10 + 2 unequal charges on the sphere S² with the Coulomb repulsion 1/r

12 classical particles lie on the unit sphere in ℝ³: 10 of kind A with charge q = 1 and 2 of kind B with charge q = 3. A pair at chord distance r has the energy qq′ times 1/r. Enclose the lowest total energy E₀.

Bounds are rounded outwards (lower ones down, upper ones up). Unless stated otherwise, gaps come from the printed bounds, and shares of the gap are rounded so that they add up.

With t = x·y = 1 − r²/2, two unit charges have f(t) = 1/(2 − 2t)^(1/2). The zonal polynomials of S² are P₁ = t, P₂ = (3t² − 1)/2, P₃ = (5t³ − 3t)/2, P₄ = (35t⁴ − 30t² + 3)/8, … By the addition theorem, Σ_ij z_i z_j P_k(t_ij) ≥ 0 for any weights z.

First take z = q. Then any h = Σ c_k P_k ≤ f with c₁, c₂, … ≥ 0 gives E₀ ≥ [256c₀ − 28h(1)]/2, as Σq = 16 and Σq² = 28. That is the Delsarte–Yudin problem for M = 64/7 ≈ 9.143 equal particles. If their low multipoles vanished, a particle's partners would have Σ t^j = M⟨t^j⟩ − 1, with the uniform average ⟨t^j⟩, that is −1, 2.0476, −1, 0.8286, −1, … The best h of degree m touches f at the nodes t of their Gauss or Radau rule, with weights w, and proves 14 Σ w f. The table uses the unrounded t and w.
m | t (w) | f(t) | lower bound
1 | −0.123 (8.14) | 0.6673 | 76.07
2 | −1 (1.91), 0.147 (6.23) | 0.5000, 0.7655 | 80.15
3 | −0.686 (3.48), 0.297 (4.66) | 0.5446, 0.8433 | 81.59
4 | −1 (0.13), −0.665 (3.4), 0.301 (4.61) | 0.5000, 0.5481, 0.8457 | 81.61

A single h touches f at the same t for all pairs, whatever their charges. Instead give pairs of the kinds a and b their own h_ab = c_ab + Σ G_k[a, b] P_k ≤ f. If the matrices G_k are positive semidefinite, each multipole term T_k = ½ Σ_ij q_i q_j G_k[a_i, a_j] P_k(t_ij) is nonnegative, and E is a constant plus Σ_pairs qq′(f − h_ab) + Σ T_k. A certificate of degree 4, checked in interval arithmetic, is
h_AA = 0.84319 + 0.5621 P₁ + 0.3288 P₂ + 0.1596 P₃ + 0.0497 P₄
h_AB = 0.80303 + 0.4532 P₁ + 0.1992 P₂ + 0.0584 P₃ + 0.0037 P₄
h_BB = 0.76558 + 0.3654 P₁ + 0.1207 P₂ + 0.0214 P₃ + 0.0003 P₄
The G_k pass an exact positivity test, with determinants 1.1×10⁻⁶, 5.5×10⁻⁶, 4.9×10⁻⁶, 1.2×10⁻⁶. The constant is qq′c_ab for each pair, less ½q² Σ_k G_k[a, a] for each particle:
E₀ ≥ 45 × 0.84319 + 60 × 0.80303 + 9 × 0.76558 − 5 × 1.1002 − 9 × 0.5078 = 82.94437.

Semidefinite programs give the best certificates. The middle columns are the dual optimum's nearest shell with at least 0.05 partners, as t (partners), and are uncertified.
degree | A around A | A around B | B around B | lower bound | seconds
1 | −0.021 (9) | −0.165 (10) | −0.33 (1) | 76.31 | 0.07
2 | 0.292 (6.98) | 0.074 (7.44) | −0.2 (1) | 80.65 | 0.1
4 | 0.546 (3.99) | 0.218 (6.24) | −0.237 (0.63) | 82.950 | 0.2
5 | 0.556 (3.54) | 0.27 (6.09) | −0.806 (1) | 83.1026 | 0.3
9 | 0.556 (3.52) | 0.272 (6.07) | −0.795 (1) | 83.1069 | 0.4
16 | 0.557 (3.52) | 0.271 (6.07) | −0.792 (1) | 83.1069 | 0.8

The best of 800 numerical descents (point group C2v) has its nearest pairs in these ranges (up to four in a row).
pairs | t (partners) | energy of all such pairs
A around A | 0.61 to 0.52 (3.4), 0.46 (0.4), −0.06 (0.4), −0.13 (0.8) | 35.8983
A around B | 0.31 (2), 0.25 to 0.24 (3), −0.56 to −0.57 (4), −1 (1) | 41.4175
B around B | −0.19 (1) | 5.8442
So 83.1069 ≤ E₀ ≤ 83.1600. Relative to the correlation energy (the 30.84 saved over random positions), the gap is 5.0% with a single h of degree 4, and with matrices 22% at degree 1, 8.1% at 2, 0.68% at 4, 0.19% at 5, 0.17% at 9 and 0.17% at 16.

From unrounded values, the last gap comes from f − h on AA pairs (21%), f − h on AB pairs (15%), T₃ (13%), T₈ (13%) and other terms, each no larger (38% in all). In the degree-16 certificate, the top eigenvectors of G₁, G₂, …, times the charges, weight a B 2.37, 1.72, 0.95, 0.02, −1.07 times as much as an A, against the charge ratio 3.